A semiclassical series with a proved remainder for a deep well in hyperbolic space

(a) A particle in four-dimensional hyperbolic space of curvature −1 has H = −∇² + V with V = g²F² and F = (2 cosh²r − 1) tanh r (ħ²/2m = 1), where r is the distance from a fixed point. E₀ is its lowest energy. Enclose E₀ for every g > 0.
(b) As in (a), with F = (3 cosh²r − 1) tanh r.
(c) As in (a), with F = (5 cosh²r − 1) tanh r.

Bounds are rounded outwards (lower ones down, upper ones up). Percentage gaps come from the rounded numbers as printed.

(a) The ground state has no node, so work among radial states. Here ∇²ψ = ψ″ + 3ψ′ coth r, with weight sinh³r. Put y = sech²r ∈ (0, 1], so that y′ = −2y tanh r, tanh²r = 1 − y.

If exp(−∫W) decays, E₀ lies between the extremes of the local energy U = V + div W − W², where div W = W′ + 3W coth r. With W = gF + W₁, U = g(div F − 2FW₁) + A, where A = div W₁ − W₁². F grows while the corrections stay bounded, so the decay is assured.

Here div F = 10/y − 5 − y, which is 4 where F = 0. W₁ = −((10 + y)/(2(y − 2))) tanh r makes the bracket equal to that everywhere, and A = −(−20 − 24y − 45y² + y³)/(4(y − 2)²). Now
  (2 − y)²(A − 5/4) = 11y + 10y² − y³/4 = y²(10 − y/4) + 11y ≥ 0
  (2 − y)²(22 − A) = 83 − 94y + 43y²/4 + y³/4 = (1 − y)[(1 − y)(45/4 + y/4) + 287/4] ≥ 0
so 4g + 5/4 ≤ E₀ ≤ 4g + 22.

At three couplings, the last bounds on E₀ and their gap as a share of the energy itself are
g | lower | upper | numerical (uncertified) | gap
8 | 33.2 | 54.0 | 47.2 | 44%
32 | 129.2 | 150.0 | 147.0 | 14%
128 | 513.2 | 534.0 | 533.0 | 3.9%

(b) Here div F = 15/y − 6 − y, which is 8 where F = 0. W₁ = −((15 + y)/(2(y − 3))) tanh r makes the bracket equal to that everywhere, and A = −(−45 − 141y − 71y² + y³)/(4(y − 3)²). Now
  (3 − y)²(A − 5/4) = 171y/4 + 33y²/2 − y³/4 = y²(33/2 − y/4) + 171y/4 ≥ 0
  (3 − y)²(16 − A) = 531/4 − 525y/4 − 7y²/4 + y³/4 = (1 − y)[y(3/2 − y/4) + 531/4] ≥ 0
so 8g + 5/4 ≤ E₀ ≤ 8g + 16.

At three couplings, the last bounds on E₀ and their gap as a share of the energy itself are
g | lower | upper | numerical (uncertified) | gap
4 | 33.2 | 48.0 | 44.2 | 33%
16 | 129.2 | 144.0 | 142.4 | 10%
64 | 513.2 | 528.0 | 527.5 | 2.8%

(c) Here div F = 25/y − 8 − y, which is 16 where F = 0. W₁ = −((25 + y)/(2(y − 5))) tanh r makes the bracket equal to that everywhere, and A = −(−125 − 585y − 123y² + y³)/(4(y − 5)²). Now
  (5 − y)²(A − 5/4) = 635y/4 + 59y²/2 − y³/4 = y²(59/2 − y/4) + 635y/4 ≥ 0
  (5 − y)²(13 − A) = 1175/4 − 1105y/4 − 71y²/4 + y³/4 = (1 − y)[y(35/2 − y/4) + 1175/4] ≥ 0
so 16g + 5/4 ≤ E₀ ≤ 16g + 13.

At three couplings, the last bounds on E₀ and their gap as a share of the energy itself are
g | lower | upper | numerical (uncertified) | gap
2 | 33.2 | 45.0 | 42.5 | 28%
8 | 129.2 | 141.0 | 140.0 | 8.4%
32 | 513.2 | 525.0 | 524.7 | 2.2%